Barta bounds for the 4fπ level of NeF¹⁸⁺ at R = 2

An electron in ℝ³ has H = −½Δ − 10/r_A − 9/r_B in atomic units, with A and B fixed 2 apart. With ξ = (r_A+r_B)/2 and η = (r_B−r_A)/2, 4fπ is ρe^(iφ)f(ξ)g(η), in cylindrical ρ and φ, where f has no node and g has 2 nodes. We enclose its energy E without any integral.

Bounds are rounded outwards (lower ones down, upper ones up). Gaps come from the printed bounds.

For E = −(1/2)p², 2r_Ar_B(H−E) acts on fg as the sum of
X = −(ξ²−1)∂² − 4ξ∂ + p²(ξ²−1) − 38ξ and Y = −(1−η²)∂² + 4η∂ + p²(1−η²) − 2η.
X's lowest eigenvalue α and Y's third β grow with p and cancel at 4fπ, so α + β ≥ 0 at some p proves E ≥ −(1/2)p². Barta's inequality, applied between the nodes, keeps them within the ranges of Xf/f and Yg/g for trial functions with the right numbers of nodes. These ratios have poles unless Xf and Yg vanish at the nodes.

From below, take p = 4.76, t = (ξ−1)/(ξ+1) in [0,1), and f = (ξ+1)^(2) e^(−4.76ξ)h(t). Then Xf/f has the term (9.52×4 − 38)ξ ≥ 0.08, and the rest is −23.04 − 6t − [t(1−t)²h″ + (2 − 17.04t − 4t²)h′]/h. Put h = exp(∫v dt) with v = 0.34. That makes the rest
−23.72 − 0.322t + 1.5912t² − 0.1156t³,
whose turning and end values are −23.7200 at t = 0, −23.7364 at 0.10 and −22.5664 at 1. Adding the ξ term's 0.08, α ≥ −23.657.
Put g = (η+0.64)(η−0.71)exp(∫v dη) with v = ℓ + (η+0.64)(η−0.71)(−0.21 − 0.66η), where ℓ ≈ 0.2557 + 2.6296η has the least degree that makes Yg vanish at −0.64 and 0.71. Then Yg/g = 22.6576 − 2η − 22.6576η² − (1−η²)(3.0675 + 1.7399η + 6.5736η² − 1.4280η³ − 3.8596η⁴ + 0.2162η⁵ + 0.4356η⁶) + 4η(0.3511 + 2.9442η − 0.1638η² − 0.66η³) − (−4.2932 − 2.1385η − 13.1880η² + 0.7476η³ + 2.64η⁴), the last bracket coming from differentiating the factor (η+0.64)(η−0.71). That is
23.8833 − 0.1970η − 1.1987η² + 1.7652η³ + 5.1532η⁴ − 1.6442η⁵ − 4.2952η⁶ + 0.2162η⁷ + 0.4356η⁸,
whose turning and end values are 23.8380 at η = −1, 23.9574 at −0.89, 23.7677 at −0.51, 23.8908 at −0.07, 23.7987 at 0.30, 24.4633 at 0.86 and 24.1184 at 1. So β ≥ 23.767, α + β ≥ 0.11, and E ≥ −(1/2)(4.76)² ≥ −11.33. Here and below, coefficients are shown rounded, but each step and value uses the exact ones.

From above, take p = 4.715, and f = (ξ+1)^(2.029) e^(−4.715ξ)h(t). Then Xf/f has the term (9.43×4.029 − 38)ξ ≤ −0.00653, and the rest is −23.1915 − 6.1458t − [t(1−t)²h″ + (2 − 16.802t − 4.058t²)h′]/h. Put h = exp(∫v dt) with v = 0.295. That makes the rest
−23.7815 − 1.2763t + 1.3712t² − 0.0870t³,
whose turning and end values are −23.7815 at t = 0, −24.0879 at 0.49 and −23.7736 at 1. Adding the ξ term's −0.00653, α ≤ −23.780.
Put g = (η+0.637)(η−0.7)exp(∫v dη) with v = ℓ + (η+0.637)(η−0.7)(−0.202 − 0.582η), where ℓ ≈ 0.2206 + 2.5379η has the least degree that makes Yg vanish at −0.637 and 0.7. Then Yg/g = 22.2312 − 2η − 22.2312η² − (1−η²)(2.9067 + 1.4156η + 6.0481η² − 1.2909η³ − 3.2437η⁴ + 0.1924η⁵ + 0.3387η⁶) + 4η(0.3107 + 2.8101η − 0.1653η² − 0.582η³) − (−4.3975 − 1.9370η − 12.5050η² + 0.7347η³ + 2.328η⁴)
= 23.7221 − 0.2358η − 1.6271η² + 1.3104η³ + 4.6357η⁴ − 1.4833η⁵ − 3.5824η⁶ + 0.1924η⁷ + 0.3387η⁸,
whose turning and end values are 23.7033 at η = −1, 23.7359 at −0.94, 23.5408 at −0.56, 23.7303 at −0.07, 23.5390 at 0.43, 23.7339 at 0.80 and 23.2708 at 1. So β ≤ 23.736, α + β ≤ −0.044, and E ≤ −(1/2)(4.715)² ≤ −11.115.

At p = 4.76, α's floor −23.657 becomes −28.96 without the coefficient 0.34. At p = 4.76, β's floor 23.767 becomes 23.22 with the node −0.64 at −0.69, 20.95 with the node −0.64 at −0.59, 19.64 with the node 0.71 at 0.66, 22.59 with the node 0.71 at 0.76, 23.32 without the coefficient −0.21 and 22.79 without the coefficient −0.66. Without (ξ+1)^(2), Xf/f would fall like −18.96ξ and give no bound.

Tuning p, the nodes and the polynomials in the two exponents, of the listed degrees in t and η, gives these bounds on E. It starts from a fit to the finite-difference results below. The slack is how far the floors lie under α and β at the true p.
degrees | lower | upper | gap/(−E) | slack under α, β | time
0, 2 | −13.3 | −10.7 | 23% | 5, 0.9 | 60 ms
0, 3 | −13.2 | −10.7 | 22% | 5, 0.8 | 80 ms
1, 4 | −11.26 | −11.13 | 1.2% | 0.007, 0.1 | 0.1 s
1, 5 | −11.25 | −11.14 | 0.98% | 0.007, 0.09 | 0.1 s
2, 6 | −11.218 | −11.206 | 0.11% | 0.001, 0.01 | 0.1 s
3, 8 | −11.2142 | −11.2126 | 0.014% | 5×10⁻⁶, 0.002 | 0.1 s
4, 10 | −11.21336 | −11.21313 | 0.0021% | <10⁻⁶, 0.0003 | 0.2 s

Finite differences, uncertified, give E ≈ −11.2132 and α = −β ≈ −23.78, with g vanishing at η ≈ −0.638 and 0.702.